Raising a lower bound with batches of operators: two N–H σ bonds and two lone pairs of hydroxylamine

Hydroxylamine (H₃NO, SMILES NO). Bond lengths in Å: N–H3, N–H4 1.02. We keep 8 electrons in 6 localized RHF/6-31G* orbitals, and freeze the other 10. Filled in the mean field: 1 = σ(N–H3), 2 = σ(N–H4), 3 = sp(N), 4 = p(O). Empty: 5 = σ*(N–H3), 6 = σ*(N–H4).

Let a_p and b_p remove an up and a down electron from orbital p, and E_pq = a_p†a_q + b_p†b_q. Then H = Σ h_pq E_pq + ½ Σ (pq|rs) (E_pq E_rs − δ_qr E_ps) is defined by these rounded integrals, with h_pq = h_qp and (pq|rs) = (qp|rs) = (rs|pq). Any others are set to zero. That can drop small repulsion integrals, apart from their mean field, which we add to h. With that and the rounding, this H is only a model of the active space. Energies are in millihartree.
h11 = −4173, h22 = −4173, h33 = −3939, h44 = −3107, h55 = −3036, h66 = −3036, h12 = −232, h13 = −131, h14 = 56, h15 = −603, h16 = −11, h23 = −131, h24 = −56, h25 = −11, h26 = −603, h35 = −1, h36 = −1, h45 = 2, h46 = −2, h56 = 37
(11|11) = 779, (11|22) = 484, (11|33) = 529, (11|44) = 300, (11|55) = 682, (11|66) = 456, (22|22) = 779, (22|33) = 529, (22|44) = 300, (22|55) = 456, (22|66) = 682, (33|33) = 750, (33|44) = 312, (33|55) = 500, (33|66) = 500, (44|44) = 774, (44|55) = 285, (44|66) = 285, (55|55) = 659, (55|66) = 430, (66|66) = 659
(12|12) = 22, (13|13) = 36, (15|15) = 171, (16|16) = 21, (23|23) = 36, (25|25) = 21, (26|26) = 171, (35|35) = 32, (36|36) = 32, (56|56) = 19
(11|12) = 27, (11|13) = 14, (11|15) = 54, (11|23) = −20, (11|25) = 31, (11|26) = 119, (11|35) = 34, (11|36) = −32, (11|45) = −14, (22|12) = 27, (22|13) = −20, (22|15) = 119, (22|16) = 31, (22|23) = 14, (22|26) = 54, (22|35) = −32, (22|36) = 34, (22|46) = 14, (33|13) = 39, (33|15) = 140, (33|16) = −19, (33|23) = 39, (33|25) = −19, (33|26) = 140, (33|56) = −36, (44|15) = 37, (44|26) = 37, (44|45) = 26, (44|46) = −26, (44|56) = −12, (55|12) = 15, (55|15) = 12, (55|25) = 22, (55|26) = 113, (55|35) = 27, (55|36) = −20, (55|45) = −16, (66|12) = 15, (66|15) = 113, (66|16) = 22, (66|26) = 12, (66|35) = −20, (66|36) = 27, (66|46) = 16
(12|15) = 12, (12|16) = 18, (12|25) = 18, (12|26) = 12, (12|56) = 15, (13|15) = 16, (13|16) = −13, (13|35) = 24, (15|26) = 58, (16|25) = 15, (16|56) = 17, (23|25) = −13, (23|26) = 16, (23|36) = 24, (25|56) = 17, (35|36) = −13

E₀ is the lowest energy of this finite-basis H for 8 electrons with total spin 0. ⟨H⟩ is linear in the moments γ_pq = ⟨E_pq⟩ and Γ(pq|rs) = ⟨E_pq E_rs⟩ − δ_qr γ_ps, the spin-free one- and two-electron reduced density matrices (RDMs). As H is real, we can take the state to be real, with γ_pq = γ_qp and Γ(pq|rs) = Γ(rs|pq) = Γ(qp|sr). Minimizing ⟨H⟩ over all values of the moments that meet a chosen set of necessary conditions is a semidefinite program, and gives a lower bound (the variational 2-RDM method, or bootstrap).

Our operators are the excitations E_pq, the triplet excitations M_pq = √6 b_p†a_q, the singlet pairs S_pq = b_q a_p + b_p a_q, the triplet pairs T_pq = √6 a_q a_p, the hole pairs S† and T†, and c_p = √2 a_p and c†. The square roots only clear fractions. Averaging a state over all directions of its spin leaves γ and Γ unchanged, so we always do so, for trial states too. Then γ and Γ determine the averages of our operators' products, through ⟨a_p†a_q⟩ = γ_pq/2, ⟨a_p†b_r†b_s a_q⟩ = [2Γ(pq|rs) + Γ(ps|rq)]/6 and ⟨a_p†a_r†a_s a_q⟩ = [Γ(pq|rs) − Γ(ps|rq)]/6, and the same with a and b exchanged.

The N-representability conditions that we impose are:
- Sum rules, two for the number of electrons and one for the total spin: Σ γ_pp = 8, Σ_r Γ(pq|rr) = 7γ_pq and Σ_r Γ(pr|rq) = −2γ_pq.
- The square O†O has ⟨O†O⟩ ≥ 0 for every real combination O of the operators in a chosen basis, so that their moment matrix ⟨A†B⟩ is positive semidefinite. It has a block for each type of operator, and the constant 1 counts as type E. Complete blocks give the P (S, T), Q (S†, T†) and G (E, M) conditions.

For a cubic operator O, the three-body terms cancel in the anticommutator {O†, O} = O†O + OO†, which we take as its square. So ⟨{O†, O}⟩ ≥ 0 is one more condition on the same moments (Erdahl). Cubic operators in the basis get blocks of their own, with entries ⟨{A†, B}⟩. The blocks Ec and Ma hold the products E_pq c_r (spin 1/2) and M_pq a_r (spin 3/2), and if complete they give the T2 condition. Sc and Ta hold S_pq c_r (spin 1/2) and T_pq a_r (spin 3/2), and give T1. Not all are independent, as S_pq c_r + S_qr c_p + S_rp c_q = 0.

This H is small enough to diagonalize, so we do that first. To make a trial state, we take the main kets of the exact lowest state, and optimize and round their amplitudes. This trial state, which we don't normalize, gives an upper bound. In its kets, pq creates the singlet pair a_p†b_q† + a_q†b_p†, and pp creates a_p†b_p†.
ψ = 1000|11 22 33 44⟩ − 91|11 33 44 66⟩ − 91|22 33 44 55⟩ − 25|15 26 33 44⟩ − 19|11 22 44 55⟩ − 19|11 22 44 66⟩ − 11|16 25 33 44⟩ + 9|11 22 44 56⟩ − 9|11 23 44 66⟩ − 9|13 22 44 55⟩ + 9|33 44 55 66⟩ − 8|11 33 44 55⟩ − 8|12 33 44 55⟩ − 8|12 33 44 66⟩ − 8|22 33 44 66⟩ − 4|11 26 33 44⟩ − 4|15 22 33 44⟩ − 3|11 24 33 66⟩ + 3|14 22 33 55⟩ + 2|11 22 35 44⟩ + 2|11 22 36 44⟩ + 2|11 44 55 66⟩ + 2|22 44 55 66⟩ − |11 23 44 55⟩ − |11 25 33 44⟩ + |11 26 35 44⟩ − |13 22 44 66⟩ + |13 44 55 66⟩ + |15 22 36 44⟩ − |16 22 33 44⟩ + |23 44 55 66⟩
Its energy is U ≈ −18111.231, and its correlation energy, counted from its first ket, is 37. The orbitals hold 1.98, 1.98, 2.00, 2.00, 0.02 and 0.02 electrons. By the gap we mean U minus the lower bound, and by a gain or loss a rise or fall of the lower bound. We also use E₀ to judge our progress and decide when to stop.

We start with every linear and quadratic operator in the basis. The bound is then −18112.708.

For a large molecule, one solve for each operator is too slow, so here we add batches of up to 7. A candidate is an operator or small group that would give its block a negative eigenvalue at the minimizer, and its square is that of the lowest eigenvector. In each round we shortlist up to 80 candidates, by cheap estimates that use ψ. Choices are made before rounding, and ties or very near ties are broken arbitrarily. Gains, losses and computed bounds follow from the rounded gaps, so a very small gain or loss shows as zero. Moments, matrix entries, weights and other diagnostics are each rounded from unrounded values, so they can disagree in the last digits, or show as zero when small. Numbers are computed in floating point unless they are called proved. Proved bounds are rounded outwards, and the windows between them come from the printed numbers, as do percentages. By the minimizer we mean the optimal moments, taken near their analytic centre if they aren't unique.

If a square averages to −v at the minimizer, forcing it up to zero should raise the bound by about kv²/2, where k is its stiffness. A new operator often gains more than that, since it allows other squares too. One extra solve gives the stiffness of every square: 1/k = gᵀ(∇²Φ)⁻¹g, where g is the gradient of that average with respect to the independent moments, and Φ = −μ Σ log det is the interior-point solver's barrier, summed over the blocks and scalar inequalities, at the central path's point with μ = gap/200.

Candidates can overlap, if they push the minimizer the same way. With C_ij = g_iᵀ(∇²Φ)⁻¹g_j, the overlap of two is C_ij/√(C_ii C_jj), and a batch's joint estimate is the maximum of w·v − wᵀCw/2 over weights w ≥ 0. We fill batches in several ways: by violation per operator, by estimate per operator, by whatever adds most to the joint estimate per operator, and by estimate within each of the two most promising blocks, if that gives a full batch that is new. To offset the factors √6, we divide the violations in blocks Ma and Ta by 1.5 before comparing them. We then solve again for each batch and keep the best. The gains of single candidates and pairs are shown only for comparison, and the pairs are mostly those with the lowest and highest overlaps.

The dual solution is a certificate: it writes ⟨H⟩ as the bound plus nonnegative terms, such as weighted squares. A term's slack is its value in ψ, so the slacks add up to the gap and show where the bound, or ψ, falls short. In a tight certificate, an operator's square can therefore have a large weight only if the operator nearly annihilates ψ. A certificate's split into squares isn't unique, so squares that we quote in different places can come from different splits.

Round 1. The gap is 1.477.
The candidates in any of the batches:
add | lowest eigenvector of the enlarged matrix | eigenvalue −v | eigenvector's square in ψ | k | kv²/2 | gain
E16c2 | E16c2 | −0.0010 | 0.00087 | 23000 | 0.012 | 0.007
E25c1 | E25c1 | −0.0010 | 0.00087 | 23000 | 0.012 | 0.007
M12a6, M65a6 | 0.7 M65a6 − 0.7 M12a6 | −0.0028 | 0.00031 | 27000 | 0.11 | 0.065
M21a5, M55a6 | 0.7 M55a6 + 0.7 M21a5 | −0.0028 | 0.00031 | 27000 | 0.11 | 0.065
M51a6, M61a5, M62a6 | 0.8 M62a6 − 0.6 M61a5 − 0.2 M51a6 | −0.0032 | 0.0015 | 100000 | 0.51 | 0.373
S16c5 | S16c5 | −0.00056 | 0.00026 | 21000 | 0.003 | 0.002
S16c5, S55c2, S56c1, S66c2 | 0.6 S16c5 + 0.6 S66c2 − 0.5 S56c1 − 0.2 S55c2 | −0.0032 | 0.0019 | 36000 | 0.18 | 0.190
S23c6, S25c6, S55c1 | 0.9 S25c6 − 0.3 S23c6 + 0.3 S55c1 | −0.0019 | 0.00093 | 29000 | 0.052 | 0.042
Some pairs of them:
one | other | overlap | gain from both
E16c2 | S16c5 | 0.66 | 0.007
M12a6, M65a6 | M21a5, M55a6 | 0.63 | 0.082
M12a6, M65a6 | S16c5, S55c2, S56c1, S66c2 | 0.20 | 0.238
M21a5, M55a6 | M51a6, M61a5, M62a6 | −0.17 | 0.449
The batches:
filled by | candidates | sum of estimates | joint estimate | gain
most violated | E16c2; E25c1; M12a6, M65a6; M21a5, M55a6; S16c5 | 0.247 | 0.13 | 0.099
highest estimates | M51a6, M61a5, M62a6; M12a6, M65a6; M21a5, M55a6 | 0.73 | 0.73 | 0.458
best joint estimate | M51a6, M61a5, M62a6; M21a5, M55a6; M12a6, M65a6 | 0.73 | 0.73 | 0.458
block Sc only | S16c5, S55c2, S56c1, S66c2; S23c6, S25c6, S55c1 | 0.232 | 0.23 | 0.240
We keep M12a6, M21a5, M51a6, M55a6, M61a5, M62a6 and M65a6. Since M51a6 takes an electron from the nearly empty σ*(N–H4), and its adjoint puts an electron into the nearly full σ(N–H3), both nearly annihilate ψ, and its square averages to only 0.10 there. The new certificate has M51a6 in the square of M62a6 − 0.77 M61a5 − 0.25 M51a6 + 0.15 M21a5 + …, with weight 107, and its cross terms with M51a6 supply 54 of the coefficient 116 of Γ(15|62) in ⟨H⟩.

Round 2. The gap is 1.019.
The candidates in any of the batches:
add | eigenvector | −v | in ψ | k | kv²/2 | gain
M11a2 | 0.7 M11a2 − 0.5 M21a5 + 0.4 M61a5 − 0.3 M62a6 + … | −0.0011 | 0.00062 | 29000 | 0.018 | 0.034
M11a5 | 0.5 M61a5 + 0.5 M11a5 − 0.5 M62a6 + 0.4 M65a6 + … | −0.00064 | 0.0013 | 29000 | 0.006 | 0.019
M11a6 | 0.8 M55a6 + 0.4 M12a6 + 0.4 M11a6 − 0.3 M65a6 + … | −0.00086 | 0.00026 | 72000 | 0.027 | 0.037
M11a6, M12a5 | 0.6 M11a6 + 0.5 M21a5 − 0.4 M55a6 + 0.3 M12a5 + … | −0.0022 | 0.00083 | 31000 | 0.075 | 0.145
M12a5 | 0.9 M55a6 − 0.4 M21a5 − 0.2 M65a6 − 0.2 M12a5 + … | −0.0012 | 0.00020 | 24000 | 0.017 | 0.030
M21a2, M51a5 | 0.6 M51a5 − 0.5 M21a2 − 0.3 M21a5 − 0.3 M61a5 + … | −0.0023 | 0.00033 | 15000 | 0.040 | 0.056
M21a6, M22a5 | 0.6 M22a5 + 0.6 M12a6 + 0.3 M21a6 − 0.2 M62a6 + … | −0.0020 | 0.00081 | 32000 | 0.064 | 0.090
M22a6 | 0.7 M55a6 − 0.6 M22a6 − 0.3 M62a6 − 0.2 M65a6 + … | −0.0016 | 0.00062 | 20000 | 0.026 | 0.053
M35a6 | 0.7 M62a6 − 0.5 M61a5 + 0.4 M21a5 − 0.006 M35a6 + … | −0.00015 | 0.0010 | 640000 | 0.007 | 0.016
M52a5 | 0.7 M52a5 + 0.5 M61a5 + 0.3 M51a6 − 0.3 M21a5 + … | −0.0024 | 0.0010 | 22000 | 0.063 | 0.101
M63a5 | 0.8 M61a5 − 0.5 M62a6 + 0.2 M51a6 − 0.1 M63a5 + … | −0.00078 | 0.0015 | 140000 | 0.043 | 0.090
Some pairs of them:
one | other | overlap | gain from both
M11a5 | M52a5 | −0.36 | 0.169
M11a6 | M22a6 | 0.81 | 0.064
M11a6, M12a5 | M21a6, M22a5 | 0.69 | 0.191
M21a2, M51a5 | M35a6 | −0.06 | 0.072
The batches:
filled by | candidates | sum of estimates | joint estimate | gain
most violated | M52a5; M22a6; M12a5; M21a2, M51a5; M11a2; M11a6 | 0.191 | 0.11 | 0.274
highest estimates | M52a5; M63a5; M11a6, M12a5; M21a6, M22a5; M22a6 | 0.271 | 0.17 | 0.348
best joint estimate | M52a5; M63a5; M11a5; M22a6; M35a6; M11a6, M12a5 | 0.220 | 0.22 | 0.348
We keep M11a5, M11a6, M12a5, M22a6, M35a6, M52a5 and M63a5.

Round 3. The gap is 0.671.
Terms with most slack, taking at most one from each block: the square of M62a6 − 0.97 M61a5 − 0.85 M52a5 − 0.49 M51a6 + … with weight 42 has 0.13; the square of E15 + 0.69 E22 + 0.64 E26 − 0.8 + … with weight 73 has 0.10.
The candidates in any of the batches:
add | eigenvector | −v | in ψ | k | kv²/2 | gain
M11a2 | 0.5 M11a2 − 0.4 M12a6 + 0.4 M61a5 + 0.4 M52a5 + … | −0.00029 | 0.00051 | 100000 | 0.004 | 0.017
M13a5 | 0.6 M65a6 − 0.5 M55a6 + 0.4 M11a5 − 0.06 M13a5 + … | −0.00015 | 0.00026 | 610000 | 0.007 | 0.012
M13a6 | 0.7 M11a6 − 0.5 M55a6 + 0.3 M52a5 + 0.2 M13a6 + … | −0.00024 | 0.00063 | 240000 | 0.007 | 0.012
M21a2, M51a5 | 0.6 M21a5 − 0.5 M51a5 + 0.4 M21a2 − 0.2 M11a5 + … | −0.0010 | 0.00030 | 15000 | 0.008 | 0.026
M23a6 | 0.6 M22a6 − 0.5 M21a5 + 0.4 M65a6 − 0.08 M23a6 + … | −0.00019 | 0.00050 | 370000 | 0.007 | 0.011
M25a6 | 0.7 M21a5 − 0.4 M61a5 + 0.3 M65a6 + 0.007 M25a6 + … | −0.00025 | 0.00050 | 270000 | 0.008 | 0.014
M31a6 | 0.7 M11a6 − 0.3 M62a6 + 0.3 M65a6 − 0.1 M31a6 + … | −0.00050 | 0.00090 | 200000 | 0.025 | 0.033
M51a2 | 0.6 M65a6 + 0.5 M11a5 − 0.4 M12a6 + 0.012 M51a2 + … | −0.00035 | 0.00030 | 300000 | 0.018 | 0.022
M51a3 | 0.6 M65a6 − 0.6 M55a6 + 0.4 M11a5 + 0.006 M51a3 + … | −0.00016 | 0.00026 | 660000 | 0.008 | 0.013
M51a5 | 0.6 M21a5 + 0.4 M55a6 − 0.4 M51a5 + 0.3 M61a5 + … | −0.00046 | 0.00042 | 54000 | 0.006 | 0.016
M52a6 | 0.6 M62a6 − 0.5 M52a5 − 0.4 M52a6 − 0.4 M61a5 + … | −0.00053 | 0.00062 | 46000 | 0.006 | 0.023
M61a2 | 0.5 M11a6 − 0.5 M22a6 + 0.4 M21a5 + 0.016 M61a2 + … | −0.00083 | 0.00043 | 150000 | 0.052 | 0.045
M63a6 | 0.5 M11a6 − 0.5 M55a6 + 0.3 M12a6 + 0.3 M63a6 + … | −0.00059 | 0.0010 | 39000 | 0.007 | 0.013
S11c5, S13c5, S16c5, S35c1 | 0.8 S16c5 − 0.5 S13c5 + 0.2 S11c5 + 0.2 S35c1 | −0.00062 | 0.00081 | 24000 | 0.005 | 0.006
S23c6, S25c6, S36c2 | 0.8 S25c6 − 0.5 S23c6 + 0.2 S36c2 | −0.00061 | 0.0010 | 15000 | 0.003 | 0.004
Some pairs of them:
one | other | overlap | gain from both
M11a2 | M51a5 | −0.22 | 0.036
M13a5 | M23a6 | 0.16 | 0.018
M13a5 | M51a3 | 0.86 | 0.018
M25a6 | M61a2 | 0.41 | 0.054
The batches:
filled by | candidates | sum of estimates | joint estimate | gain
most violated | M61a2; M63a6; M52a6; M21a2, M51a5; M31a6; M51a2 | 0.116 | 0.084 | 0.192
highest estimates | M61a2; M31a6; M51a2; M25a6; M51a3; M13a6; M23a6 | 0.125 | 0.072 | 0.158
best joint estimate | M61a2; M31a6; M63a6; M51a5; M13a6; M13a5; M11a2 | 0.108 | 0.088 | 0.144
block Sc only | S11c5, S13c5, S16c5, S35c1; S23c6, S25c6, S36c2 | 0.008 | 0.008 | 0.014
We keep M21a2, M31a6, M51a2, M51a5, M52a6, M61a2 and M63a6.

Round 4. The gap is 0.479.
Slack in each block or other part of the certificate, leaving out any that rounds to zero: E 0.184, M 0.025, S 0.033, S† 0.042, T† 0.071, Ma 0.124.
Terms with most slack: the square of E15 + 0.75 E26 + 0.56 E22 − 1.3 + … with weight 101 has 0.07; the square of M52a5 + 0.89 M61a5 − 0.53 M62a6 + 0.44 M51a6 + … with weight 51 has 0.07.
The candidates in any of the batches:
add | eigenvector | −v | in ψ | k | kv²/2 | gain
M11a2, M31a2 | 0.7 M11a2 + 0.4 M21a2 + 0.4 M31a2 − 0.3 M12a6 + … | −0.0012 | 0.00053 | 49000 | 0.035 | 0.057
M13a5 | 0.6 M11a5 − 0.5 M11a6 − 0.4 M21a5 − 0.07 M13a5 + … | −0.00019 | 0.00023 | 310000 | 0.006 | 0.011
M21a6 | 0.6 M11a6 − 0.4 M65a6 + 0.3 M11a5 − 0.2 M21a6 + … | −0.00035 | 0.00034 | 150000 | 0.009 | 0.017
M25a6 | 0.6 M61a5 − 0.5 M65a6 − 0.4 M51a5 − 0.012 M25a6 + … | −0.00040 | 0.00028 | 210000 | 0.017 | 0.032
M31a5 | 0.5 M21a2 − 0.5 M51a5 + 0.5 M61a5 + 0.4 M31a5 + … | −0.00054 | 0.00076 | 36000 | 0.005 | 0.008
M32a6 | 0.5 M22a6 + 0.4 M32a6 − 0.4 M62a6 + 0.3 M52a6 + … | −0.00083 | 0.00062 | 33000 | 0.011 | 0.017
M53a5 | 0.6 M52a5 − 0.3 M11a6 − 0.3 M53a5 − 0.3 M63a6 + … | −0.00053 | 0.00061 | 81000 | 0.011 | 0.018
M62a3 | 0.9 M22a6 − 0.3 M21a5 + 0.2 M11a5 + 0.008 M62a3 + … | −0.00022 | 0.00016 | 320000 | 0.008 | 0.013
M62a5 | 0.5 M51a5 + 0.5 M65a6 + 0.4 M21a2 − 0.2 M62a5 + … | −0.00043 | 0.00030 | 70000 | 0.006 | 0.012
Some pairs of them:
one | other | overlap | gain from both
M11a2, M31a2 | M25a6 | −0.09 | 0.092
M11a2, M31a2 | M31a5 | 0.03 | 0.076
M25a6 | M62a5 | 0.58 | 0.035
M32a6 | M53a5 | 0.62 | 0.027
The batches:
filled by | candidates | sum of estimates | joint estimate | gain
most violated | M32a6; M11a2, M31a2; M31a5; M53a5; M62a5; M25a6 | 0.085 | 0.062 | 0.159
highest estimates | M25a6; M11a2, M31a2; M32a6; M53a5; M21a6; M62a3 | 0.091 | 0.068 | 0.141
best joint estimate | M25a6; M11a2, M31a2; M13a5; M62a3; M32a6; M21a6 | 0.086 | 0.072 | 0.140
We keep M11a2, M25a6, M31a2, M31a5, M32a6, M53a5 and M62a5.

Round 5. The gap is 0.320.
The candidates in any of the batches:
add | eigenvector | −v | in ψ | k | kv²/2 | gain
M13a5 | 0.5 M11a6 − 0.4 M51a5 + 0.4 M21a2 + 0.1 M13a5 + … | −0.00041 | 0.00038 | 120000 | 0.010 | 0.020
M13a6 | 0.5 M32a6 + 0.5 M22a6 + 0.4 M11a5 − 0.3 M13a6 + … | −0.00025 | 0.00030 | 260000 | 0.008 | 0.012
M15a6 | 0.5 M52a6 + 0.4 M52a5 − 0.4 M62a6 + 0.01 M15a6 + … | −0.00017 | 0.00031 | 400000 | 0.006 | 0.012
M21a3 | 0.7 M21a2 − 0.5 M21a5 − 0.2 M11a2 − 0.1 M21a3 + … | −0.00042 | 0.00020 | 84000 | 0.007 | 0.018
M21a6 | 0.6 M65a6 − 0.4 M11a6 + 0.3 M62a6 + 0.2 M21a6 + … | −0.00034 | 0.00017 | 210000 | 0.012 | 0.019
M23a5 | 0.5 M31a5 + 0.4 M22a6 − 0.4 M51a5 − 0.3 M23a5 + … | −0.00031 | 0.00034 | 140000 | 0.007 | 0.011
M51a3 | 0.5 M51a5 + 0.4 M11a5 − 0.4 M21a2 + 0.011 M51a3 + … | −0.00033 | 0.00034 | 160000 | 0.009 | 0.019
M53a6 | 0.7 M52a6 + 0.4 M52a5 − 0.3 M62a6 − 0.09 M53a6 + … | −0.00027 | 0.00041 | 200000 | 0.007 | 0.015
M61a6 | 0.7 M61a6 + 0.4 M61a5 − 0.3 M21a2 + 0.3 M62a5 + … | −0.00043 | 0.00016 | 160000 | 0.015 | 0.030
M62a3 | 0.7 M22a6 + 0.4 M62a6 − 0.3 M12a6 + 0.011 M62a3 + … | −0.00020 | 0.00024 | 270000 | 0.005 | 0.012
Some pairs of them:
one | other | overlap | gain from both
M13a5 | M23a5 | 0.49 | 0.033
M13a5 | M51a3 | 0.96 | 0.034
M21a6 | M53a6 | 0.11 | 0.037
M21a6 | M62a3 | −0.19 | 0.040
The batches:
filled by | candidates | sum of estimates | joint estimate | gain
most violated | M61a6; M21a3; M13a5; M21a6; M51a3; M23a5; M53a6 | 0.067 | 0.034 | 0.101
highest estimates | M61a6; M21a6; M13a5; M51a3; M13a6; M21a3; M53a6 | 0.068 | 0.040 | 0.101
best joint estimate | M61a6; M13a6; M51a3; M15a6; M62a3; M53a6; M21a6 | 0.062 | 0.046 | 0.106
We keep M13a6, M15a6, M21a6, M51a3, M53a6, M61a6 and M62a3.

Round 6. The gap is 0.214.
Terms with most slack: the square of E26 + 0.84 E15 + 0.28 E33 − 1.49 + … with weight 220 has 0.05; the square of M21a2 + 0.88 M11a2 − 0.53 M61a6 + 0.52 M52a5 + … with weight 53 has 0.030.
The candidates in any of the batches:
add | eigenvector | −v | in ψ | k | kv²/2 | gain
M11a3 | 0.6 M11a2 + 0.5 M21a2 + 0.4 M31a2 − 0.3 M11a3 + … | −0.00016 | 0.00019 | 460000 | 0.006 | 0.010
M13a5 | 0.5 M11a6 − 0.5 M32a6 + 0.4 M13a5 − 0.3 M12a6 + … | −0.00027 | 0.00024 | 170000 | 0.006 | 0.010
M13a5, M22a5, M23a6 | 0.4 M32a6 − 0.4 M11a6 − 0.4 M13a5 + 0.3 M22a5 + … | −0.00056 | 0.00016 | 99000 | 0.016 | 0.022
M21a3 | 0.6 M21a2 − 0.4 M21a5 − 0.4 M11a5 − 0.1 M21a3 + … | −0.00019 | 0.00013 | 200000 | 0.004 | 0.006
M22a3 | 0.5 M11a2 + 0.5 M21a2 + 0.4 M31a2 + 0.3 M22a3 + … | −0.00016 | 0.00019 | 460000 | 0.006 | 0.010
M23a5 | 0.6 M31a5 + 0.4 M22a6 − 0.3 M51a5 − 0.2 M23a5 + … | −0.00023 | 0.00012 | 220000 | 0.006 | 0.008
M24a6 | 0.9 M22a6 − 0.2 M12a6 + 0.1 M62a6 − 0.05 M24a6 + … | −0.00012 | 0.000085 | 850000 | 0.006 | 0.008
M33a5 | 0.5 M33a5 − 0.5 M32a6 − 0.3 M31a5 + 0.3 M11a6 + … | −0.00020 | 0.00010 | 230000 | 0.005 | 0.008
M33a6 | 0.8 M33a6 − 0.4 M22a6 + 0.3 M65a6 + 0.3 M55a6 + … | −0.00023 | 0.00012 | 170000 | 0.004 | 0.008
M51a4 | 0.9 M11a5 + 0.2 M51a5 + 0.1 M32a6 − 0.005 M51a4 + … | −0.00013 | 0.00010 | 850000 | 0.007 | 0.009
M62a4 | 0.9 M22a6 − 0.2 M12a6 + 0.1 M62a6 + 0.005 M62a4 + … | −0.00013 | 0.000085 | 830000 | 0.007 | 0.010
Some pairs of them:
one | other | overlap | gain from both
M11a3 | M22a3 | 0.99 | 0.010
M13a5 | M51a4 | 0.05 | 0.019
M22a3 | M33a6 | −0.12 | 0.017
M24a6 | M62a4 | 0.97 | 0.015
The batches:
filled by | candidates | sum of estimates | joint estimate | gain
most violated | M13a5; M33a6; M23a5; M33a5; M21a3; M11a3; M22a3 | 0.037 | 0.018 | 0.038
highest estimates | M62a4; M51a4; M13a5; M24a6; M11a3; M23a5; M22a3 | 0.044 | 0.024 | 0.040
best joint estimate | M62a4; M51a4; M11a3; M13a5, M22a5, M23a6; M21a3 | 0.040 | 0.031 | 0.049
We keep M11a3, M13a5, M21a3, M22a5, M23a6, M51a4 and M62a4.

Round 7. The gap is 0.165.
The candidates in any of the batches:
add | eigenvector | −v | in ψ | k | kv²/2 | gain
M12a3 | 0.4 M31a2 − 0.4 M12a6 − 0.4 M11a2 − 0.1 M12a3 + … | −0.00016 | 0.00015 | 240000 | 0.003 | 0.006
M21a4 | 0.9 M21a2 − 0.2 M52a6 − 0.2 M62a5 − 0.04 M21a4 + … | −0.000070 | 0.000045 | 2100000 | 0.005 | 0.007
M23a5 | 0.7 M31a5 − 0.3 M23a5 − 0.3 M51a5 − 0.2 M23a6 + … | −0.00012 | 0.00010 | 240000 | 0.002 | 0.004
M32a5 | 0.4 M22a5 − 0.4 M32a6 + 0.3 M65a6 − 0.07 M32a5 + … | −0.000054 | 0.000059 | 960000 | 0.001 | 0.004
M33a6 | 0.8 M33a6 − 0.3 M22a6 − 0.3 M11a6 + 0.2 M55a6 + … | −0.00016 | 0.000053 | 270000 | 0.003 | 0.007
M41a5, M42a6 | 0.5 M42a6 + 0.4 M41a5 − 0.4 M61a6 + 0.4 M52a5 + … | −0.00028 | 0.00024 | 7700 | <0.001 | 0.003
M41a6 | 0.8 M11a6 − 0.3 M55a6 + 0.2 M12a5 + 0.04 M41a6 + … | −0.000060 | 0.000065 | 1900000 | 0.003 | 0.006
M44a6 | 0.6 M11a6 + 0.5 M44a6 + 0.4 M22a6 + 0.2 M12a5 + … | −0.000065 | 0.000032 | 1200000 | 0.003 | 0.007
M52a3 | 0.5 M13a6 − 0.4 M13a5 + 0.4 M61a6 + 0.017 M52a3 + … | −0.00015 | 0.00016 | 260000 | 0.003 | 0.006
M61a3 | 0.7 M31a5 − 0.4 M23a6 + 0.3 M13a5 + 0.01 M61a3 + … | −0.00019 | 0.000057 | 230000 | 0.004 | 0.006
M64a5 | 0.6 M61a5 + 0.4 M61a6 + 0.3 M52a6 + 0.03 M64a5 + … | −0.000034 | 0.000062 | 2400000 | 0.001 | 0.004
Some pairs of them:
one | other | overlap | gain from both
M23a5 | M61a3 | 0.78 | 0.011
M32a5 | M61a3 | −0.11 | 0.012
M33a6 | M44a6 | 0.70 | 0.007
M33a6 | M61a3 | 0.05 | 0.013
The batches:
filled by | candidates | sum of estimates | joint estimate | gain
most violated | M61a3; M12a3; M33a6; M52a3; M41a5, M42a6; M23a5 | 0.015 | 0.010 | 0.031
highest estimates | M21a4; M61a3; M41a6; M33a6; M12a3; M52a3; M44a6 | 0.024 | 0.014 | 0.028
best joint estimate | M21a4; M61a3; M12a3; M33a6; M32a5; M64a5; M41a6 | 0.020 | 0.015 | 0.031
We keep M12a3, M21a4, M32a5, M33a6, M41a6, M61a3 and M64a5.

Round 8. The gap is 0.134.
The candidates in any of the batches:
add | eigenvector | −v | in ψ | k | kv²/2 | gain
M12a4 | 0.6 M11a2 − 0.4 M12a6 + 0.2 M61a5 − 0.03 M12a4 + … | −0.000019 | 0.000048 | 2200000 | <0.001 | 0.001
M14a5 | 0.5 M11a5 − 0.4 M12a6 + 0.4 M65a6 − 0.1 M14a5 + … | −0.000018 | 0.000053 | 1800000 | <0.001 | 0.001
M23a5 | 0.5 M21a2 + 0.5 M23a5 − 0.4 M21a5 − 0.3 M23a6 + … | −0.000081 | 0.00011 | 290000 | 0.001 | 0.002
M24a6 | 0.5 M22a6 − 0.4 M33a6 − 0.3 M21a5 + 0.2 M24a6 + … | −0.000026 | 0.000043 | 1800000 | 0.001 | 0.002
M33a5 | 0.8 M33a5 + 0.3 M65a6 + 0.2 M31a5 − 0.2 M11a5 + … | −0.000052 | 0.000032 | 700000 | 0.001 | 0.002
M41a4 | 0.6 M61a6 + 0.5 M41a4 + 0.3 M51a5 + 0.2 M52a6 + … | −0.000013 | 0.000023 | 5500000 | <0.001 | 0.002
M41a5, M42a5, M42a6 | 0.5 M41a5 + 0.5 M42a6 − 0.3 M61a6 + 0.3 M51a5 + … | −0.00017 | 0.00012 | 27000 | <0.001 | 0.003
M44a5 | 0.6 M65a6 − 0.4 M44a5 − 0.4 M11a5 + 0.3 M31a5 + … | −0.000018 | 0.000019 | 4900000 | 0.001 | 0.002
M52a3 | 0.5 M32a6 − 0.4 M13a5 + 0.3 M13a6 + 0.016 M52a3 + … | −0.00013 | 0.000084 | 470000 | 0.004 | 0.007
M54a6 | 0.5 M52a6 − 0.4 M21a2 − 0.3 M55a6 − 0.02 M54a6 + … | −0.000017 | 0.000057 | 3300000 | <0.001 | 0.001
M63a4 | 0.5 M33a6 − 0.4 M23a6 − 0.4 M65a6 − 0.002 M63a4 + … | −0.000032 | 0.000048 | 2000000 | 0.001 | 0.003
Some pairs of them:
one | other | overlap | gain from both
M12a4 | M24a6 | 0.02 | 0.003
M14a5 | M24a6 | −0.23 | 0.003
M23a5 | M52a3 | 0.44 | 0.010
M33a5 | M44a5 | 0.82 | 0.002
The batches:
filled by | candidates | sum of estimates | joint estimate | gain
most violated | M52a3; M23a5; M41a5, M42a5, M42a6; M33a5; M63a4 | 0.007 | 0.006 | 0.017
highest estimates | M52a3; M63a4; M23a5; M33a5; M44a5; M24a6; M41a4 | 0.009 | 0.006 | 0.015
best joint estimate | M52a3; M63a4; M12a4; M33a5; M24a6; M14a5; M54a6 | 0.007 | 0.007 | 0.015
We keep M23a5, M33a5, M41a5, M42a5, M42a6, M52a3 and M63a4.

With 56 operators added, the bound is −18111.348 and the gap is 0.117. We stop here, because little is left to gain in this way.

To judge what completing one block would gain, we can add up kv²/2 over the negative eigenvectors that it would have at the last minimizer:
block | lowest eigenvalue | Σ kv²/2 | gain
Ec | −0.00031 | 0.041 | 0.077
Ma | −0.00011 | 0.003 | 0.008
Sc | −0.00033 | 0.035 | 0.019
Ta | 0 | 0 | 0.000
Completing every cubic block would leave a gap of 0.040.

The sum-of-squares certificate for the conditions that we chose, rounded to rational numbers and verified in exact arithmetic, proves E₀ ≥ −18111.348. These are some of its main squares:
weight | operator | slack
176 | E15 + 0.91 E26 + 0.28 E33 − 1.44 + … | 0.043
90 | M32a6 + 0.62 M31a5 − 0.39 M13a5 − 0.29 M22a5 + … | 0.004
79 | M11a6 + 0.75 M22a5 + 0.55 M65a6 − 0.55 M55a6 + … | 0.009
60 | M11a5 + 0.42 M65a6 − 0.38 M12a6 + 0.29 M22a5 + … | 0.004
55 | M21a5 + 0.66 M22a5 − 0.51 M12a6 − 0.51 M22a6 + … | 0.007
40 | M31a5 − 0.73 M23a6 + 0.48 M33a5 − 0.46 M51a5 + … | 0.003
Since M31a5 puts an electron into the nearly full sp(N), and its adjoint puts an electron into the nearly full σ(N–H3), both nearly annihilate ψ, and its square averages to only 0.0041 there.

With the trial state, we have proved −18111.348 ≤ E₀ ≤ −18111.230, a window of 0.118, or 0.32% of ψ's correlation energy. Our earlier diagonalization gave E₀ ≈ −18111.264, so the lower bound is off by 0.084 and the upper by 0.034.